Sharing the field among bonds: the XYZ model in a field on an infinite decorated chain of three sites per cell

Each site has a spin ½ with Pauli matrices X, Y, Z, and a string is a product of these. H is the sum of h over all shifts of the site numbers by multiples of 3. Enclose the ground-state energy per cell, e₀, for
  (a) h = −3X₁X₃ + Z₁Z₃ − 3X₂X₃ + Z₂Z₃ − 6X₃X₆ + 2Z₃Z₆ − 2Z₁ − 2Z₂ − 12Z₃
  (b) h = −3X₁X₃ + Y₁Y₃ − 3X₂X₃ + Y₂Y₃ + 2X₃X₆ + Z₃Z₆ − 4Z₁ − 4Z₂ − 2Z₃
  (c) h = −5X₁X₃ − Y₁Y₃ − 5X₂X₃ − Y₂Y₃ − 4X₃X₆ − Y₃Y₆ − 4Z₁ − 4Z₂ − 8Z₃
  (d) h = 2X₁X₃ − Y₁Y₃ − Z₁Z₃ + 2X₂X₃ − Y₂Y₃ − Z₂Z₃ + 2X₃X₆ − Y₃Y₆ − 8Z₁ − 8Z₂ − 6Z₃

Bounds are rounded outwards (lower ones down, upper ones up). Percentages come from the rounded numbers as printed.

(a) Giving each term its own lowest eigenvalue, e₀ ≥ −32. On one bond, ZZ = q = ±1 is conserved, so YY = −qXX and the second Z is q times the first. That leaves two anticommuting strings, so xXX + yYY + zZZ with fields −b and −b′ has the lowest level qz − √((x − qy)² + (b + qb′)²), listed below for q = 1 and then −1. Each site's field may be divided among its bonds so as to raise the total. Split h, up to shifts, into the left sides of
  −3X₁X₃ + Z₁Z₃ − 2Z₁ − 2Z₃ ≥ min(1 − √(3² + 4²), −1 − √(3² + 0²)) = −4
  −3X₂X₃ + Z₂Z₃ − 2Z₂ − 2Z₃ ≥ −4
  −6X₃X₆ + 2Z₃Z₆ − 4Z₃ − 4Z₆ ≥ min(2 − √(6² + 8²), −2 − √(6² + 0²)) = −8
So e₀ ≥ −16.

Both values of q tie on every bond, as these fields are tuned to make a product state exact. With ⟨Z⟩ = 1/2 and ⟨X⟩ = √3/2 on every site, ⟨h⟩ = −12·(3/4) + 4·(1/4) − 16·(1/2) = −16. The bounds meet, so e₀ = −16.

(b) Term by term, e₀ ≥ −21. Split h, up to shifts, into the left sides of
  −3X₁X₃ + Y₁Y₃ − 4Z₁ + (1/2)Z₃ ≥ min(−√(4² + (7/2)²), −√(2² + (9/2)²)) = −√113/2
  −3X₂X₃ + Y₂Y₃ − 4Z₂ + (1/2)Z₃ ≥ −√113/2
  2X₃X₆ + Z₃Z₆ − (3/2)Z₃ − (3/2)Z₆ ≥ min(1 − √(2² + 3²), −1 − √(2² + 0²)) = −3
So e₀ ≥ −3 − √113 ≥ −13.6302.

For an upper bound, start from the uniform mixture with Z₁ = Z₂ = 1, X₃X₆ = −1, repeated every three sites. With c = cos θ and s = sin θ, U = exp(iθG/2) has U†PU = cP + i·sPG if P anticommutes with G. Apply U, with all its repeats, in turn for
  G = Y₁X₃, c₁ = 4/5, s₁ = −3/5
  G = Y₂X₃, c₂ = 4/5, s₂ = −3/5
Only products of the fixed strings have nonzero means in the starting state, so ⟨X₁X₃⟩ = −s₁ = 3/5, ⟨Y₁Y₃⟩ = ⟨Y₂Y₃⟩ = ⟨Z₃Z₆⟩ = ⟨Z₃⟩ = 0, ⟨X₂X₃⟩ = −s₂ = 3/5, ⟨X₃X₆⟩ = −1, ⟨Z₁⟩ = c₁ = 4/5, ⟨Z₂⟩ = c₂ = 4/5. This gives ⟨h⟩ = −3·(3/5) − 3·(3/5) + 2·(−1) − 4·(4/5) − 4·(4/5) = −12.

Hence −13.6302 ≤ e₀ ≤ −12, a gap of 14% of the trial energy's depth below the spectrum's mean (at 0). A ring of 12 sites gives −12.588 (uncertified).

(c) Term by term, e₀ ≥ −33. Split h, up to shifts, into the left sides of
  −5X₁X₃ − Y₁Y₃ − 4Z₁ − (3/2)Z₃ ≥ min(−√(4² + (11/2)²), −√(6² + (5/2)²)) = −√185/2
  −5X₂X₃ − Y₂Y₃ − 4Z₂ − 2Z₃ ≥ min(−√(4² + 6²), −√(6² + 2²)) = −2√13
  −4X₃X₆ − Y₃Y₆ − (5/2)Z₃ − 2Z₆ ≥ min(−√(3² + (9/2)²), −√(5² + (1/2)²)) = −3√13/2
So e₀ ≥ −7√13/2 − √185/2 ≥ −19.4202.

For an upper bound, take these blocks side by side (unnormalized, with Z = 1 on ↑), repeated every three sites:
  2|↑⟩ + |↓⟩ on site 1, with ⟨X₁⟩ = 4/5, ⟨Y₁⟩ = 0, ⟨Z₁⟩ = 3/5
  7|↑↑⟩ + 4|↑↓⟩ + 3|↓↑⟩ + 2|↓↓⟩ on sites 2 and 3, with ⟨Z₂⟩ = ⟨X₂X₃⟩ = 2/3, ⟨X₃⟩ = 34/39, ⟨Y₃⟩ = 0, ⟨Z₃⟩ = 19/39, ⟨Y₂Y₃⟩ = −2/39
A term's mean is the product of its parts' means in the blocks. This gives ⟨h⟩ = −5·(4/5)·(34/39) − 5·(2/3) + 2/39 − 4·(34/39)·(34/39) − 4·(3/5) − 4·(2/3) − 8·(19/39) ≤ −18.7734.

Hence −19.4202 ≤ e₀ ≤ −18.7734, a gap of 3.4% of the trial energy's depth below the spectrum's mean (at 0). A ring of 12 sites gives −18.844.

(d) Term by term, e₀ ≥ −33. Split h, up to shifts, into the left sides of
  2X₁X₃ − Y₁Y₃ − Z₁Z₃ − 8Z₁ + Z₃ ≥ min(−1 − √(3² + 7²), 1 − √(1² + 9²)) = −1 − √58
  2X₂X₃ − Y₂Y₃ − Z₂Z₃ − 8Z₂ + (1/2)Z₃ ≥ min(−1 − √(3² + (15/2)²), 1 − √(1² + (17/2)²)) = −1 − 3√29/2
  2X₃X₆ − Y₃Y₆ − (7/2)Z₃ − 4Z₆ ≥ min(−√(3² + (15/2)²), −√(1² + (1/2)²)) = −3√29/2
So e₀ ≥ −2 − 3√29 − √58 ≥ −25.7713.

For an upper bound, start from the state with Z₁ = Z₂ = Z₃ = 1, repeated every three sites. Apply U, with all its repeats, in turn for
  G = Y₂X₃, c₁ = 40/41, s₁ = 9/41
  G = Y₁X₃, c₂ = 40/41, s₂ = 9/41
Then ⟨X₁X₃⟩ = −s₂ = −9/41, ⟨Y₁Y₃⟩ = c₁s₂ = 360/1681, ⟨Z₁Z₃⟩ = ⟨Z₂⟩ = c₁ = 40/41, ⟨X₂X₃⟩ = −s₁ = −9/41, ⟨Y₂Y₃⟩ = s₁c₂ = 360/1681, ⟨Z₂Z₃⟩ = ⟨Z₁⟩ = c₂ = 40/41, ⟨X₃X₆⟩ = ⟨Y₃Y₆⟩ = 0, ⟨Z₃⟩ = c₁c₂ = 1600/1681. This gives ⟨h⟩ = 2·(−9/41) − 360/1681 − 40/41 + 2·(−9/41) − 360/1681 − 40/41 − 8·(40/41) − 8·(40/41) − 6·(1600/1681) ≤ −24.5782.

Hence −25.7713 ≤ e₀ ≤ −24.5782, a gap of 4.9% of the trial energy's depth below the spectrum's mean (at 0). A ring of 12 sites gives −24.853.